A quantum dot of 16 unit cubes in three layers

Layer 1:
· · · · ·
· · · A ·
· B C · ·

Layer 2:
· D E F ·
· G H I J
K L M · ·

Layer 3:
· · · · ·
· N O P ·
· · · · ·

Layers are stacked along z, with x to the right and y up the page. Bound the lowest eigenvalue λ of the continuum −∇² in the union of A to P, with ψ = 0 on its surface. Is the seven-point finite-difference eigenvalue a bound here?

Bounds are rounded outwards (lower ones down, upper ones up). Gaps come from the printed bounds.

Enlarging the dot lowers λ, so the enclosing 5×3×3 box gives λ ≥ π²(1/25 + 1/9 + 1/9) ≥ 2.588. The ball of the same volume 16, with a radius just under 1.5632, lies lower too (Faber–Krahn), so λ ≥ π²/1.5632² ≥ 4.038. Along a wall-to-wall chord of length ℓ, the kinetic energy is at least π²/ℓ² per unit probability. Summed over the axis-parallel chords through a point, 1/ℓ² is 1/16 + 1/9 + 1/4 = 61/144 in G, H and I; 1/9 + 1/9 + 1/4 = 17/36 in L and M; 1/9 + 1/9 + 1 = 11/9 in D, E and P; 1/9 + 1/4 + 1 = 49/36 in F, N and O; 1/4 + 1/4 + 1 = 3/2 in B and C; 1/16 + 1 + 1 = 33/16 in J; and no less in A and K. So λ ≥ 61π²/144 ≥ 4.180.

A plane section, which costs at least its own lowest level (certified separately), can replace two of the chords. Each cube then pays for its section and for the chord normal to it.

normal | sections and their lower bounds | a cheapest cube | λ ≥
x | BDGLN, CEHMO 7.68; AFIP 8.10; J, K 19.73 | G: 7.68 + π²/16 | 8.29
y | AGHIJNOP 3.35; BCKLM 4.69; DEF 10.96 | G: 3.35 + π²/9 | 4.44
z | DEFGHIJKLM 2.65; NOP 10.96; BC 12.33; A 19.73 | I: 2.65 + π²/9 | 3.74

The inscribed 3×2×1 box DEFGHI gives λ ≤ 49π²/36 ≤ 13.44. A better trial state mixes the normalized ground states of four boxes, each extended by zero: u₁ on DEFGHI (3×2×1, level 13.44), u₂ on DEGHLM (2×3×1, level 13.44), u₃ on GHINOP (3×1×2, level 13.44) and u₄ on GHIJ (4×1×1, level 20.36). Where they overlap, (∫uᵢuⱼ, ∫∇uᵢ·∇uⱼ) is (0.656, 7.92) for u₁u₂; (0.360, 2.18) for u₁u₃; (0.535, 6.92) for u₁u₄ and u₃u₄; (0.348, 1.63) for u₂u₃; (0.430, 4.97) for u₂u₄. These are rounded to the safe side, and ψ = 5u₁ + 7u₂ + 10u₃ − 2u₄ has ∫ψ² ≥ 264.5 and ∫|∇ψ|² ≤ 2866.24, so λ ≤ 10.84.

Hersch's method gives each shared face its own number p, and adds p∫ψ² over that face to the energy on one side and −p∫ψ² on the other, which changes nothing in total. Each cube then separates into intervals with these Robin coefficients at their ends (∞ at walls), and λ is at least the lowest cube's level. The table gives each interval's two coefficients and its ground state, with rounded constants and coordinates measured within the cube, and adds up the exact levels, each rounded down.

cube | x ends: ground state | y | z | level ≥
A | (∞, ∞): sin(πx) | (∞, ∞): sin(πy) | (∞, −3.4): sinh(3.39z) | 9.86 + 9.86 − 11.51 = 8.21
B | (∞, 0): sin(πx/2) | (∞, ∞): sin(πy) | (∞, −2.1): sinh(2.03z) | 2.46 + 9.86 − 4.12 = 8.20
C | (0, ∞): cos(πx/2) | (∞, ∞): sin(πy) | (∞, −2.1): sinh(2.03z) | 2.46 + 9.86 − 4.12 = 8.20
D | (∞, −0.5): sin(1.17x) | (−1.8, ∞): sinh(1.68(1−y)) | (∞, ∞): sin(πz) | 1.35 − 2.82 + 9.86 = 8.39
E | (0.5, 0.3): cos(0.861x − 0.53) | (−1.7, ∞): sinh(1.55(1−y)) | (∞, ∞): sin(πz) | 0.74 − 2.42 + 9.86 = 8.18
F | (−0.3, ∞): sin(1.35(1−x)) | (−1.9, ∞): sinh(1.80(1−y)) | (∞, ∞): sin(πz) | 1.82 − 3.24 + 9.86 = 8.44
G | (∞, −0.3): sin(1.35x) | (0.2, 1.8): sin(1.17(1−y) + 0.57) | (∞, 1.9): sin(2.27z) | 1.82 + 1.35 + 5.14 = 8.31
H | (0.3, 0.8): cos(0.981x − 0.30) | (1.1, 1.7): cos(1.49y − 0.64) | (∞, 1.8): sin(2.25z) | 0.96 + 2.21 + 5.04 = 8.21
I | (−0.8, 3.4): sinh(0.254(1−x) + 0.075) | (∞, 1.9): sin(2.27y) | (3.4, 1.5): sin(1.79z + 0.48) | −0.07 + 5.14 + 3.18 = 8.25
J | (−3.4, ∞): sinh(3.39(1−x)) | (∞, ∞): sin(πy) | (∞, ∞): sin(πz) | −11.51 + 9.86 + 9.86 = 8.21
K | (∞, −3.4): sinh(3.39x) | (∞, ∞): sin(πy) | (∞, ∞): sin(πz) | −11.51 + 9.86 + 9.86 = 8.21
L | (3.4, −0.4): sin(0.893x + 0.26) | (∞, −0.2): sin(1.43y) | (2.1, ∞): sin(2.31(1−z)) | 0.79 + 2.05 + 5.33 = 8.17
M | (0.4, ∞): sin(1.79(1−x)) | (∞, −1.1): sinh(0.553y) | (2.1, ∞): sin(2.31(1−z)) | 3.20 − 0.31 + 5.33 = 8.22
N | (∞, −0.4): sin(1.26x) | (∞, ∞): sin(πy) | (−1.9, ∞): sinh(1.80(1−z)) | 1.59 + 9.86 − 3.24 = 8.21
O | (0.4, 1): cos(1.09x − 0.35) | (∞, ∞): sin(πy) | (−1.8, ∞): sinh(1.68(1−z)) | 1.19 + 9.86 − 2.82 = 8.23
P | (−1, ∞): (1−x) | (∞, ∞): sin(πy) | (−1.5, ∞): sinh(1.29(1−z)) | 9.86 − 1.66 = 8.20

Hence λ ≥ 8.17, set by L, which falls short of the planes' 8.29. Subdividing tightens this. Each row below uses the optimal p on its grid for the lower bound, and Rayleigh–Ritz with piecewise triquadratic functions for the upper one. Graded parts grow as 1:3:5 from both ends.

parts per side | numbers p | functions | lower | upper | gap/upper | time
1 | 21 | 43 | 8.25 | 9.66 | 15% | 9 ms
2 equal | 276 | 639 | 8.60 | 9.50 | 9.5% | 40 ms
4 equal | 2640 | 6559 | 8.97 | 9.40 | 4.6% | 0.5 s
4 graded | 2640 | 6559 | 9.08 | 9.38 | 3.2% | 0.5 s
6 graded | 9396 | 23903 | 9.20 | 9.36 | 1.7% | 4.7 s

On a box, the seven-point Laplacian always underestimates λ. On this region it gives, in floating point:

spacing | inner points | eigenvalue | verdict
1/2 | 43 | 9.41 | too high
1/3 | 224 | 9.62 | too high
1/4 | 639 | 9.61 | too high
1/6 | 2555 | 9.55 | too high
1/8 | 6559 | 9.50 | too high

So it is not a lower bound here.